Replacing the long-range repulsion in a C₁₂H₁₂ non-Kekulé diradical with one hexagon by a short-range lower bound

The molecule is C₁₂H₁₂, with the SMILES [CH2]C(=C)C(=C)c1ccccc1[CH2]. Its 12 carbons, numbered in that order, have one π orbital each, and the 12 bonds are 1–2–3, 4–5, 6–7–…–12, 2–4, 4–6 and 6–11. The Hamiltonian is H = −t Σ hᵢⱼ + U Σ nᵢ↑nᵢ↓ + Σ Vᵢⱼ(nᵢ − 1)(nⱼ − 1), where hᵢⱼ = Σσ (c†ᵢσ cⱼσ + h.c.) hops along a bond. Here t = 2.4 eV and U = 11.13 eV. The geometry is idealized as flat, with bonds of 1.4 Å, regular rings, radial bonds from the rings and 120° angles in the chains; 1–2–4–5 and 2–4–6–11 are trans. The last sum has each pair of atoms once. At r Å apart, Vᵢⱼ is the Mataga–Nishimoto form U/(1 + Ur/14.4) rounded to 0.01 eV, which at the shortest distances gives 5.35 eV at 1.40 Å, 3.87 eV at 2.425 Å and 3.52 eV at 2.80 Å.

E₀ is the lowest energy of this finite Pariser–Parr–Pople model with 12 π electrons. How much of the repulsion can a short-range model keep, while staying below it as an operator?

Bounds are rounded outwards (lower ones down, upper ones up), and the uniform repulsion W is rounded down. Errors come from the printed numbers.

Up to one-body terms the repulsion is ½Σᵢⱼ Vᵢⱼnᵢnⱼ, with Vᵢᵢ = U. Some of its rows are:
atom 1: 11.13, 5.35, 3.87, 3.87, 2.88, 3.52, 3.87, 2.88, 2.34, 2.27, 2.62, 2.27
atom 2: 5.35, 11.13, 5.35, 5.35, 3.87, 3.87, 3.52, 2.62, 2.27, 2.34, 2.88, 2.62
atom 3: 3.87, 5.35, 11.13, 3.87, 3.52, 2.88, 2.62, 2.09, 1.87, 1.95, 2.34, 2.27
atom 4: 3.87, 5.35, 3.87, 11.13, 5.35, 5.35, 3.87, 2.88, 2.62, 2.88, 3.87, 3.52
atom 5: 2.88, 3.87, 3.52, 5.35, 11.13, 3.87, 2.88, 2.34, 2.27, 2.62, 3.52, 3.87
atom 6: 3.52, 3.87, 2.88, 5.35, 3.87, 11.13, 5.35, 3.87, 3.52, 3.87, 5.35, 3.87

Put xᵢ = nᵢ − 1, so that Σxᵢ = 0; all eigenvalues below are on such neutral vectors. If V − W is positive semidefinite on them, dropping ½x·(V − W)x can only lower the energy. This is Onsager's argument, and it leaves the repulsion W and a one-body potential. The simpler model's ground state, tried in the full H, also gives an upper bound. A uniform on-site W can be as large as V's least eigenvalue, 4.478 eV, whose charge pattern is (0.06, −0.27, 0.09, 0.42, −0.13, −0.53, 0.30, −0.22, 0.21, −0.25, 0.42, −0.11). With W = 4.47 eV, the dropped term's mean in H's numerical ground state is spread over V's eigenvectors as follows.

eigenvalue v | ⟨x²⟩ along it | ½(v − 4.47)⟨x²⟩
4.478 | 0.5784 | 0.002
4.746 | 0.5255 | 0.073
5.157 | 0.4605 | 0.158
5.250 | 0.4509 | 0.176
5.767 | 0.3945 | 0.256
6.802 | 0.2004 | 0.234
7.019 | 0.2668 | 0.340
7.962 | 0.1633 | 0.285
9.049 | 0.1592 | 0.364
11.611 | 0.1184 | 0.423
15.773 | 0.0381 | 0.215

A small semidefinite program then chooses, for each of three ranges, a W that is positive semidefinite on neutral vectors and makes that mean nearly least, and V − W ⪰ 0 is checked exactly after rounding. The longest-ranged W is not shown. The table has each entry where some W isn't 0.

atom or pair | V | W on-site | W up to one bond
1 | 11.13 | 6.76 | 6.32
2 | 11.13 | 3.87 | 6.09
3 | 11.13 | 6.44 | 7.00
4 | 11.13 | 4.25 | 6.11
5 | 11.13 | 5.60 | 6.27
6 | 11.13 | 4.28 | 5.92
7 | 11.13 | 4.63 | 5.85
8 | 11.13 | 4.78 | 6.64
9 | 11.13 | 4.42 | 6.81
10 | 11.13 | 5.11 | 6.16
11 | 11.13 | 3.94 | 6.03
12 | 11.13 | 6.49 | 6.36
1–2 | 5.35 | 0 | 0.83
2–3 | 5.35 | 0 | 1.01
2–4 | 5.35 | 0 | 0.77
4–5 | 5.35 | 0 | 0.88
4–6 | 5.35 | 0 | 0.76
6–7 | 5.35 | 0 | 0.68
6–11 | 5.35 | 0 | 0.84
7–8 | 5.35 | 0 | 0.91
8–9 | 5.35 | 0 | 1.24
9–10 | 5.35 | 0 | 1.08
10–11 | 5.35 | 0 | 0.76
11–12 | 5.35 | 0 | 0.92

Each interacting model's energy is certified by Barta's inequality in Lieb's cone of spin-reflection-positive states, in about 15 s. The best determinant found, which breaks spin symmetry with |n↑ − n↓| up to 0.78, gives −19.020 eV, which is 2.071 eV above the last row's upper bound. Errors are measured from that bound, as shares of this correlation energy.

W | largest eigenvalue of V − W | dropped term's mean in H's state | Σ⟨nᵢ↑nᵢ↓⟩ in the simpler model | E₀ ≥ | E₀ ≤ | lower bound's error
none (Hartree) | 15.77 | 10.027 | degenerate | −34.550 | – | 650%
uniform on-site | 11.30 | 2.526 | 1.96 | −23.945 | −20.707 | 138%
on-site | 10.83 | 1.958 | 1.87 | −23.276 | −20.831 | 106%
up to one bond | 7.71 | 0.886 | 1.77 | −22.032 | −21.030 | 45%
up to two bonds | 4.92 | 0.504 | 1.74 | −21.622 | −21.061 | 26%
all of V | 0.00 | 0.000 | 1.68 | −21.092 | −21.091 | –

Cutting V off in the fluctuations x, while keeping the one-body potential, isn't safe. Taking U alone or U and the bonds' Vᵢⱼ as W leaves least eigenvalues of −6.65 and −8.73 eV in V − W, and gives energies of about −14.435 and −21.302 eV, the first of which is above E₀.